A sum of squares for the Ising model in a tilted field on an infinite chain

Each site has a spin ½ with Pauli matrices X, Y, Z, and a string is a product of these. H is the sum of h over all shifts of the site numbers. Enclose the ground-state energy per site, e₀, for
  (a) h = 3Z₁Z₂ − 2X₁ − Z₁
  (b) h = −2Z₁Z₂ − 5X₁ − 2Z₁

Bounds are rounded outwards (lower ones down, upper ones up). Unless stated otherwise, percentages come from the rounded numbers as printed.

(a) Giving each term its own lowest eigenvalue, e₀ ≥ −6. The aim is to write the energy as a constant plus squares A†A, whose means cannot be negative. H is unchanged by shifts. Average the ground state over them, and write ≃ between operators that then have equal means. In A†A, two strings with real coefficients leave a cross term only if they commute, and a relative factor i reverses that. Take
  A₁ = 3X₁ + Z₁ − 3X₂ − 3iY₁Z₂ + 2iZ₁Y₂
    A₁†A₁ = 32 − 30X₁X₂ + 30Z₁Z₂ + 30Y₁Y₂ − 6Z₁X₂ − 6X₁Z₂
  A₂ = 11 + 9Z₁Z₂ − 3X₁ − Z₁ − 5X₂ − Z₂ + iZ₁Y₂ + 2iZ₂Y₃
    A₂†A₂ = 243 + 210Z₁Z₂ − 66X₁ − 40Z₁ − 92X₂ − 40Z₂ + 30X₁X₂ + 6X₁Z₂ − 6Y₁Y₂ + 8Z₁X₂ − 20Y₂Y₃ ≃ 243 + 210Z₁Z₂ − 158X₁ − 80Z₁ + 30X₁X₂ + 6X₁Z₂ − 26Y₁Y₂ + 8Z₁X₂
Let W = A₁†A₁ + A₂†A₂, and compare it with the energy term by term:
operator | coefficient in W | in 80h
Z₁Z₂ | 30 + 210 = 240 | 240
X₁ | −158 | −160
Z₁ | −80 | −80
X₁X₂ | −30 + 30 = 0 | 0
Y₁Y₂ | 30 − 26 = 4 | 0
Z₁X₂ | −6 + 8 = 2 | 0
X₁Z₂ | −6 + 6 = 0 | 0
1 | 32 + 243 = 275 | 0
So 80h ≃ W − 275 − 2X₁ − 4Y₁Y₂ − 2Z₁X₂. As ⟨W⟩ ≥ 0 and no string's mean exceeds 1 in size, e₀ ≥ (−275 − 2 − 4 − 2)/80 = −3.5375.

For an upper bound, take these blocks side by side (unnormalized, with Z = 1 on ↑), repeated every two sites:
  |↑⟩ + 5|↓⟩ on site 1, with ⟨X₁⟩ = 5/13, ⟨Z₁⟩ = −12/13
  6|↑⟩ + |↓⟩ on site 2, with ⟨X₂⟩ = 12/37, ⟨Z₂⟩ = 35/37
A term's mean is the product of its parts' means in the blocks. The terms of h and of its shift by 1 give e₀ ≤ [3·(−12/13)·(35/37) − 2·(5/13) + 12/13 + 3·(35/37)·(−12/13) − 2·(12/37) − 35/37]/2 = −3213/962 ≤ −3.3399.

Hence −3.5375 ≤ e₀ ≤ −3.3399, a gap of 5.9% of the trial energy's depth below the spectrum's mean (at 0). A ring of 12 sites gives −3.353 (uncertified). Of the unrounded lower bound's slack in that ring, in shares rounded to add up, the squares in turn hold 11%, 42%, and the leftover terms 47%.

(b) Term by term, e₀ ≥ −9. Average as before. Take
  A₁ = 6 − 5X₁ − 3Z₁ + Z₃ − Z₁Z₃
    A₁² = 72 − 60X₁ − 38Z₁ + 18Z₃ − 18Z₁Z₃ − 10X₁Z₃ ≃ 72 − 60X₁ − 20Z₁ − 18Z₁Z₃ − 10X₁Z₃
  A₂ = 3 + X₁ + 2Z₁ − 8Z₂ + Z₃ + 7iY₂ − iY₂Z₃
    A₂†A₂ = 129 + 6X₁ + 12Z₁ − 48Z₂ − 8Z₃ − 16X₁Z₂ + 2X₁Z₃ − 32Z₁Z₂ + 4Z₁Z₃ − 16Z₂Z₃ − 112X₂ + 16X₂Z₃ ≃ 129 − 106X₁ − 44Z₁ + 2X₁Z₃ − 48Z₁Z₂ + 4Z₁Z₃
Let W = A₁² + 5A₂†A₂:
operator | in W | in 120h
Z₁Z₂ | 5·(−48) = −240 | −240
X₁ | −60 + 5·(−106) = −590 | −600
Z₁ | −20 + 5·(−44) = −240 | −240
Z₁Z₃ | −18 + 5·4 = 2 | 0
X₁Z₃ | −10 + 5·2 = 0 | 0
1 | 72 + 5·129 = 717 | 0
So 120h ≃ W − 717 − 10X₁ − 2Z₁Z₃. Thus e₀ ≥ (−717 − 10 − 2)/120 = −6.075.

For an upper bound, take the state, repeated every two sites:
  5|↑↑⟩ + 2|↑↓⟩ + 2|↓↑⟩ + |↓↓⟩ on sites 1 and 2, with ⟨X₁⟩ = ⟨Z₁⟩ = ⟨X₂⟩ = ⟨Z₂⟩ = 12/17, ⟨Z₁Z₂⟩ = 9/17
The terms of h and of its shift by 1 give e₀ ≤ [−2·(9/17) − 5·(12/17) − 2·(12/17) − 2·(12/17)·(12/17) − 5·(12/17) − 2·(12/17)]/2 = −1725/289 ≤ −5.9688.

Hence −6.075 ≤ e₀ ≤ −5.9688, a gap of 1.8% of the trial energy's depth below the spectrum's mean (at 0). A ring of 12 sites gives −6.002. The squares hold 19%, 39%, and the leftover terms 42%.